The order of the low levels of LiHe₂⁵⁺ (line with spacings R and 2R, R = 1 bohr)

Two electrons move in the continuum around fixed nuclei: Li, He(1) and He(2) lie on a line in that order, with spacings R and 2R, where R = 1. In atomic units Ĥ = h₁ + h₂ + 1/r₁₂, with h = −∇²/2 − 3/r_Li − 2/r_He(1) − 2/r_He(2). Energies omit the nuclear repulsion, 6/1 + 4/2 + 6/3 = 10. The point group is C∞v, of whose rotations about the z axis only multiples of 45° are used to sort the states. Levels are numbered 1¹Σ⁺, 2¹Σ⁺, … in each sector. How much of their order can be proved?

Bounds are rounded outwards (lower ones down, upper ones up). Gaps come from the printed numbers.

The states of h below −1.6 are counted by the eigenvalues above 1 of its Birman–Schwinger kernel. Expanding that in 1518 Sturmians, with a bound on the rest, shows that eigenvalue number 18 is at most 0.977, so there are only 17: 7×σ + 4×π + δ. Gaussian orbitals |i⟩ approximate those, and 4×σ + 2×π more allow for correlation. Bounds on their residuals prove h ≥ Σ eᵢ|i⟩⟨i| − 1.6(1 − P), where P projects on all 25. These are the main ones used below, with their radius about the centre of charge, their mean inverse distance from each kind of centre (which shows where they sit) and their e:

orbital | √⟨r²⟩ | ⟨1/r_Li⟩ | ⟨1/r_He(1)⟩ | ⟨1/r_He(2)⟩ | e
1σ | 1.13 | 2.75 | 1.29 | 0.36 | −7.368
2σ | 0.948 | 1.34 | 1.99 | 0.52 | −5.065
3σ | 1.88 | 0.42 | 0.63 | 1.94 | −4.001
1π | 1.47 | 0.90 | 0.89 | 0.39 | −3.317
4σ | 2.0 | 0.80 | 0.69 | 0.42 | −2.796
2π | 2.0 | 0.55 | 0.58 | 0.57 | −2.361

Without repulsion a configuration has its bare energy, the sum of its e. A state with an electron outside P is only known to lie above −7.368 − 1.6 = −8.968, a ceiling on every bound from these orbitals. Bazley's projection restores part of the repulsion: by Cauchy–Schwarz, 1/r₁₂ is at least the operator that is (Q r₁₂ Q)⁻¹ on a set Q of configurations and 0 elsewhere, so that replacement lowers every level. Here Q holds all 625 products, and the true Ĥ in the same space gives upper bounds (14 s). Each gap is relative to the level's distance below the one-electron ion at −7.366.

level | leading configuration (uncertified) | its bare energy | lower | upper | gap
1¹Σ⁺ | (1σ)² 96% | −7.368 − 7.368 = −14.736 | −13.260 | −13.140 | 2.1%
1³Σ⁺ | 1σ 2σ 96% | −7.368 − 5.065 = −12.433 | −11.611 | −11.591 | 0.47%
2¹Σ⁺ | 1σ 2σ 63% | −7.368 − 5.065 = −12.433 | −11.307 | −11.231 | 2.0%
2³Σ⁺ | 1σ 3σ 96% | −7.368 − 4.001 = −11.369 | −10.951 | −10.941 | 0.28%
3¹Σ⁺ | 1σ 3σ 65% | −7.368 − 4.001 = −11.369 | −10.856 | −10.791 | 1.9%
1³Π | 1σ 1π 96% | −7.368 − 3.317 = −10.685 | −9.942 | −9.920 | 0.86%
1¹Π | 1σ 1π 91% | −7.368 − 3.317 = −10.685 | −9.865 | −9.822 | 1.8%
3³Σ⁺ | 1σ 4σ 97% | −7.368 − 2.796 = −10.164 | −9.560 | −9.532 | 1.3%
4¹Σ⁺ | 1σ 4σ 91% | −7.368 − 2.796 = −10.164 | −9.503 | −9.446 | 2.7%
2³Π | 1σ 2π 92% | −7.368 − 2.361 = −9.729 | −9.245 | −9.221 | 1.3%
2¹Π | 1σ 2π 87% | −7.368 − 2.361 = −9.729 | −9.221 | −9.183 | 2.1%

The same calculation puts every other level at −9.132 or above, so exactly 4·1 + 2·2 + 3·3 + 2·6 = 29 states lie lower, counting each level's spin and spatial degeneracy. The proved order is 1¹Σ⁺ < 1³Σ⁺ < 2¹Σ⁺ < 2³Σ⁺ < 3¹Σ⁺ < 1³Π < 1¹Π < 3³Σ⁺ < 4¹Σ⁺ < {2³Π, 2¹Π}, with overlapping enclosures in braces.

Separate Temple–Lehmann bounds with correlated Gaussians narrow 1¹Σ⁺ to [−13.1498525, −13.1498244], 1³Σ⁺ to [−11.593162, −11.592776], 2¹Σ⁺ to [−11.23804, −11.23778], 3¹Σ⁺ to [−10.79959, −10.79911] and 1³Π to [−9.924839, −9.923943].

Where one configuration makes up at least half of both a triplet and a singlet of the same symmetry, the best of these enclosures test Hund's rule. The means are those of the pure configuration in each spin:

configuration | levels | ⟨r₁₂⟩ | ⟨1/r₁₂⟩ | singlet − triplet | lower level
1σ 2σ | 1³Σ⁺, 2¹Σ⁺ | 1.32, 1.04 | 0.875, 1.40 | [0.354736, 0.355382] | triplet
1σ 3σ | 2³Σ⁺, 3¹Σ⁺ | 2.71, 2.69 | 0.415, 0.451 | [0.14141, 0.15189] | triplet
1σ 1π | 1³Π, 1¹Π | 1.47, 1.34 | 0.806, 0.970 | [0.058943, 0.102839] | triplet
1σ 4σ | 3³Σ⁺, 4¹Σ⁺ | 1.81, 1.77 | 0.654, 0.781 | [0.029, 0.114] | triplet
1σ 2π | 2³Π, 2¹Π | 2.32, 2.30 | 0.528, 0.567 | [0.000, 0.062] | undecided